A spin glass with unequal bonds on the simple cubic lattice, repeating every 27 sites

The infinite simple cubic lattice consists of the integer points (x, y, z), with metric R² = x² + y² + z². Spins σ = ±1 have H = −Σ J σσ′, with bonds on the pairs at R² = 1. The couplings have periods (3,0,0), (0,3,0) and (0,0,3). A cell's sites are a (0,0,0), b (1,0,0), c (2,0,0), d (0,1,0), e (1,1,0), f (2,1,0), g (0,2,0), h (1,2,0), i (2,2,0), j (0,0,1), k (1,0,1), l (2,0,1), m (0,1,1), n (1,1,1), o (2,1,1), p (0,2,1), q (1,2,1), r (2,2,1), s (0,0,2), t (1,0,2), u (2,0,2), v (0,1,2), w (1,1,2), x (2,1,2), y (0,2,2), z (1,2,2), A (2,2,2). Two letters name a bond, which may cross into the next cell. Unless listed, J = 1.

Sample 1: J = −1 on jk, kn, rA, tw, zA; J = 2 on ag, dg, fx, gh, hz, kt, lo, nq, uA, yz; J = −3 on bk; J = 3 on ad, bt, ci, de, ew, hi, ir, iA, jl, mn, mo, no, nw, ox, pr, st, sv, vw.
Sample 2: J = −1 on cf, ci, dg, dv, fo, gy, jm, lo, pr, py, ux, wz; J = −2 on kl, nq, qr; J = 2 on bh, bt, eh, hq, hz, kt, yz; J = −3 on iA, kn, kq, xA; J = 3 on ag, as, bk, df, en, fi, hi, jp, lr, mo, nw, or, ox, qz, rA, st, sv, tu, tw, yA.
Sample 3: J = −1 on fi, hz, nw, qr, vy; J = −2 on ag, cu, kt, nq; J = 2 on ac, ci, ef, fo, fx, gy, iA, pq, sv, tz, ux, uA, vw, xA; J = −3 on lu, tw; J = 3 on ab, as, bc, cf, de, dv, en, ew, hi, jk, js, kl, kq, or, py, su, wx, wz, yA.
Sample 4: J = −1 on ab, fx, iA, jk, jm, mn, pr, rA, xA; J = −2 on mv, qr; J = 2 on aj, be, ef, ew, fo, gh, gy, ir, kl, mo, no, or, ox, py, su, uA, vw, wx; J = −3 on bc, cl, en, gi, nq; J = 3 on ac, bh, bk, cf, de, dg, js, tz, wz, zA.

Bound each sample's ground-state energy per cell, E₀, over all configurations of the infinite lattice.

Per cell, E = −S + 2W, where S is the sum of the strengths |J|, and W is that sum over the broken (positive) terms. A loop with a negative product of J is frustrated: it must break a bond. If such loops are weighted so that those through each term add to at most its strength, their total weight is at most W. Those tried here repeat no letter, and loops must close in the infinite lattice.

Sample 1 has S = 129. Its shortest candidates have 4 terms (bclk, bewt, bhqk, hiAz, jkqp, jkts, klon, lrAu, orAx, prAy, stwv, tuAz, tuxw, wxAz), and the best weights give W ≥ 6. Breaking js, kl, kq, rA, tw, zA in every cell would pay for these, but gives bewnkt no break. Allowing up to 6 terms (176 candidates) gives 7.
The certificate puts weight 1 on bhqk, bclk, hiAz, jkts, orAx, tuxw, knwvst. So E₀ ≥ −129 + 2·7 = −115.
Setting σ = +1 only on k breaks kl, kq, kt, rA, tw, zA, so W = 7 and E₀ = −115. The shortest loops proved 86% of W.

Sample 2 has S = 139. Its shortest candidates have 4 terms (acfd, acig, admj, advs, agys, bcfe, bcih, bclk, benk, bhqk, cfol, cirl, dehg, dewv, dfig, dfom, dfxv, dgpm, dgyv, efon, ehqn, ehzw, firo, ghzy, girp, hiAz, hirq, jkqp, jlrp, jmvs, jpys, klon, klrq, klut, knwt, kqzt, mnqp, morp, mpyv, orAx, pqzy, qrAz, suxv, tuxw, vwzy, vxAy), and the best weights give W ≥ 45/2. Breaking ad, be, ci, dg, dv, fo, gy, hq, kl, kt, pq, pr, ux, wz, xA, zA in every cell and js, mv, py in 1/2 of the cells would pay for these, but gives agiAus no break. Allowing up to 6 terms (336 candidates) gives 25.
The certificate puts weight 3 on orAx; 1 on admj, agys, acig, benk, bhqk, bclk, dehg, dfxv, efon, hirq, hiAz, jlrp, knwt, kqzt, klrq, mnqp, tuxw, vwzy, bhiAut, ehzqnw, jknwts, lomvsu. So E₀ ≥ −139 + 2·25 = −89.
Setting σ = −1 only on d, e, f, g, h, i, m, n, o, p, r, w, x, and reversing all spins with each step of (0,3,0), breaks ad, be, ci, dg, fo, hq, hz, kl, mv, pq, pr, rA, sy, tw, tz, uA, vw, vx, so W = 25 and E₀ = −89. The shortest loops proved 90% of W. A ground state can break terms with spare strength only at zero density, and here these are ab, ag, as, bt, cf, cu, df, en, fi, gp, iA, jp, lr, mo, py, qz, st, sv, tu, yz, yA.

Sample 3 has S = 141. Its shortest candidates have 4 terms (abhg, acig, acus, agpj, agys, bcut, bewt, bhzt, cfxu, ciAu, dfig, dgyv, efih, ehqn, ehzw, fiAx, firo, ghzy, hiAz, hirq, jkts, jlus, klrq, knwt, kqzt, loxu, lrAu, mnqp, mnwv, mpyv, noxw, qrAz, stwv, tuxw, vwzy, vxAy), and the best weights give W ≥ 67/4. Allowing up to 6 terms (314 candidates) gives 19.
The certificate puts weight 1 on agpj, abhg, acus, bewt, cfxu, dgyv, ehqn, fiAx, hiAz, jkts, jlus, kqzt, lrAu, mnqp, noxw, tuxw, cirqkl, jmolus, svwtzy. So E₀ ≥ −141 + 2·19 = −103.
Setting σ = +1 on the whole cell breaks ag, cu, fi, hz, kt, lu, nq, nw, qr, tw, vy, so W = 19 and E₀ = −103. The shortest loops proved 88% of W.

Sample 4 has S = 131. Its shortest candidates have 4 terms (abed, abhg, abts, acig, aclj, admj, bcfe, bcih, bcut, benk, cfol, cfxu, ciAu, cirl, dfig, dfxv, efon, efxw, fiAx, hiAz, hirq, jknm, jkqp, jkts, jlom, jlrp, klrq, lrAu, morp, moxv, mpyv, nqzw, vxAy, wxAz), and the best weights give W ≥ 17. Breaking ad, ag, as, cu, df, ef, hi, jk, jl, kn, lo, lr, mp, nw, vx, xA in every cell would pay for these, but gives abktsj no break. Allowing up to 6 terms (318 candidates) gives 20.
The certificate puts weight 1 on abts, aclj, acig, benk, bcfe, cfol, cfxu, dfig, efon, hiAz, klrq, nqzw, wxAz, aclusj, bhgpjk, dgypmv, dgirom, jmoxvs, mnqpyv, orAzwx. So E₀ ≥ −131 + 2·20 = −91.
Setting σ = +1 only on c, f, i, m, n, o, r breaks ab, ac, cu, df, dm, ef, hi, jk, kn, lo, lr, mn, mp, nw, ox, xA, so W = 20 and E₀ = −91. The shortest loops proved 85% of W.

All this took 2 s.